The mixture A₁₀B₆ in a one-dimensional trap, with contact forces

Ten bosons A of mass 1 and six bosons B of mass 2 move in ℝ, each with p²/2m + ½mx² (ħ = ω = 1). A pair at distance r has V = 0.05δ(r) for AA, V = −0.15δ(r) for AB and V = −0.1δ(r) for BB. E is the ground-state energy.

Bounds, including those on the pairs' levels, are rounded outwards (lower ones down, upper ones up). The gap and percentages come from the printed numbers.

The total mass is 10 + 12 = 22. Post's identity makes H − 1/2 a sum of pair terms ½wp² + ½kr² + V, with k = mm′/22 and w = (m + m′)²/(22mm′). For gδ(r) the lowest level is η√(wk), where 2Γ(¾ − η/2)/Γ(¼ − η/2) = −γ and γ = g/(w³k)^¼.
pair | number | k | w | √(wk) | γ | η | level ≥
AA | 45 | 1/22 | 2/11 | 0.09091 | 0.3889 | 0.6892 | 0.0626
AB | 60 | 1/11 | 9/44 | 0.1364 | −0.89815 | −0.2265 | −0.0309
BB | 15 | 2/11 | 2/11 | 0.1818 | −0.5500 | 0.1134 | 0.0206
So E ≥ 0.5 + 45 × 0.0626 − 60 × 0.0309 + 15 × 0.0206 = 1.7720.

The internal kinetic energy of A₁₀ and B₆ can be reshared, since any normalized mix of pᵢ − P/N, pⱼ − P′/N′ and two species' relative momentum is conjugate to r, with P and P′ their total momenta. A share s from N bosons of total mass M gives like pairs w = 4s/M, and n unlike pairs √w = Σ√(s(N − 1)²/Mn) + √((M + M′)²/22MM′n). A gives 0.16 (was 5/11) to AA and 0.84 (was 6/11) to AB; B gives 0.52 (was 5/11) to AB and 0.48 (was 6/11) to BB (20 ms to optimize).
pair | w, rounded down | √(wk) | γ | η | level ≥
AA | 0.16 × 2/5 ≥ 0.064000 | 0.05394 | 0.8510 | 0.8513 | 0.0459
AB | [√(0.84 × 27/200) + √(0.52 × 5/144) + √(11/3600)]² ≥ 0.27709 | 0.1587 | −0.71528 | −0.0375 | −0.0060
BB | 0.48 × 1/3 ≥ 0.16000 | 0.1706 | −0.6053 | 0.0649 | 0.0110
Now E ≥ 0.5 + 45 × 0.0459 − 60 × 0.0060 + 15 × 0.0110 = 2.3705.

From above take exp(−½Σar²), with a = 0.038 for AA, 0.15 for AB and 0.27 for BB. A pair has ⟨r²⟩ = (1/2)R and ⟨δ⟩ = 1/√(πR), where R is its resistance in a network of conductances a. Modes within A have stiffness 10 × 0.038 + 6 × 0.15 = 1.28 and within B have stiffness 10 × 0.15 + 6 × 0.27 = 3.12. Energies are rounded up.
pair | R | (1/4)a(1/m + 1/m′) | (1/4)kR | ⟨V⟩ | all such pairs
AA | 2/1.28 ≈ 1.5625 | 0.01900 | 0.01776 | 0.02257 | 2.66985
AB | (9/10)/1.28 + (5/6)/3.12 + 1/9.000 ≈ 1.0813 | 0.05625 | 0.02458 | −0.08138 | −0.03300
BB | 2/3.12 ≈ 0.6410 | 0.06750 | 0.02914 | −0.07046 | 0.39270
With the centre of mass, E ≤ 3.5296.

So 2.3705 ≤ E ≤ 3.5296. The gap 1.1591 is 17% of the trial state's Σ|⟨V⟩| = 6.96, and resharing closed 34% of Post's. Gaussians of the unrounded widths overshoot the reshared levels by totals of 0.2102 for AA, 0.7957 for AB and 0.1512 for BB, leaving 0.0020 for the trial state's extra kinetic energy and rounding. Attraction wins, as E is below the free 8.

Changing only AB gives:
V for AB | A's share to AB | Post | reshared | upper
0.15δ(r) | 0.59 | 10.700 | 10.784 | 11.843
−0.075δ(r) | 0.74 | 5.234 | 5.375 | 5.852
−0.3δ(r) | 0.93 | −9.010 | −5.511 | −1.852